Casimir bounds for spins 1 on a butterfly

All 4 sites have spin s = 1. H = Σ J Sᵢ·Sⱼ over 5 bonds:
J = 4 on 1–2
J = 3 on 1–3, 1–4, 2–3, 2–4
Bound E₀, the lowest of its 81 energies, by splitting H into solvable pieces.

Bounds are rounded outwards (lower ones down, upper ones up). Gaps come from the printed bounds.

If H is a sum of pieces, E₀ is at least the sum of their lowest eigenvalues. S(A) sums the spins on the sites A, so S(A)² = Σ s(s+1) + 2Σ Sᵢ·Sⱼ. Two such spins of sizes a and b, coupled to c (written a ⊗ b → c), have S(A)·S(B) = [c(c+1) − a(a+1) − b(b+1)]/2. Images are under the 4 symmetries generated by (3 4) and (1 2).

Minimizing each bond, E₀ ≥ −4×1×(1 + 1) − 4×3×1×(1 + 1) = −32. That would need S₁·S(2,3,4) = −3×2 = −6, below its minimum −4.

A star is a site with some of its neighbours. A linear program shares the couplings among stars:
  2 S₁·S(2,3,4) ≥ −2×1×(3 + 1) = −8; likewise S₂·S(1,3,4)
  S₁·S(3,4) ≥ −1×(2 + 1) = −3; likewise S₂·S(3,4)
Pairs in several pieces get their full J: 2×2 = 4 on 1–2; 2 + 1 = 3 on 1–3 (and pairs equivalent by symmetry). So E₀ ≥ −2×8 − 2×3 = −22. No weights do better: ⟨Sᵢ·Sⱼ⟩ = −1 on 1–2; −1.5 on 1–3, 1–4, 2–3, 2–4 obeys all such inequalities at this energy. But it makes S(1,2,3)² = 6 + 2×(−1 − 2×1.5) = −2, below its minimum 0.

Adding triangles:
  S(1,2,3)² ≥ 0; likewise S(1,2,4)²
  S₃·S(1,2) ≥ −1×(2 + 1) = −3; likewise S₄·S(1,2)
Pairs in several pieces get their full J: 2×2 = 4 on 1–2; 2 + 1 = 3 on 1–3 (and pairs equivalent by symmetry). Subtract the squares' s(s+1) terms, 6×2 = 12. So E₀ ≥ −2×3 − 12 = −18. Bicliques such as S(1,2)·S(3,4) gain nothing.

S(A)², S(B)² and S(A)·S(B) commute, so mixed pieces are solvable too, bonded or not:
  3 S(1,2)·S(3,4) + 2 S(1,2)² is least at 2 ⊗ 2 → 0: 3×(−6) + 2×6 = −6
Subtract the squares' s(s+1) terms, 4×2 = 8. So E₀ ≥ −6 − 8 = −14.

Any state's mean energy bounds E₀ from above. A collinear state with 3, 4 down frustrates 1–2 and gives −4×3 + 4 = −8. In a coupled state Sᵢ acts as gᵢS(A) (projection theorem), with g = 1 at first. Joining A to B adds the energy K times the product S(A)·S(B), where K = Σ J gᵢgⱼ over the bonds between them:
  Align S(1,2) to 2: g = 1/2, inner bonds 4×1 = 4.
  Align S(3,4) to 2: g = 1/2.
  S(1,2) with S(3,4), 2 ⊗ 2 → 0: product (0 − 6 − 6)/2 = −6, K = 4×3×(1/2)×(1/2) = 3, energy −18.
So E₀ ≤ 4 − 18 = −14, with S = 0.

method | certified E₀ | relative gap to −14.000
5 bonds | ≥ −32.000 | 129%
+ 10 stars | ≥ −22.000 | 57%
+ 2 triangles | ≥ −18.000 | 29%
+ 1 biclique | ≥ −18.000 | 29%
1 piece as above | ≥ −14.000 | 0
SDP, ⟨O†O⟩ ≥ 0 for O linear in the spins (3 moments, <0.1 s) | ≥ −17.001 | 21%
SDP, O quadratic (12 moments, <0.1 s) | ≥ −14.136 | 0.97%
collinear | ≤ −8.000 | 43%
coupled | ≤ −14.000 | 0

The bounds meet: E₀ = −14 exactly, and the coupled state minimizes every piece of the last split at once.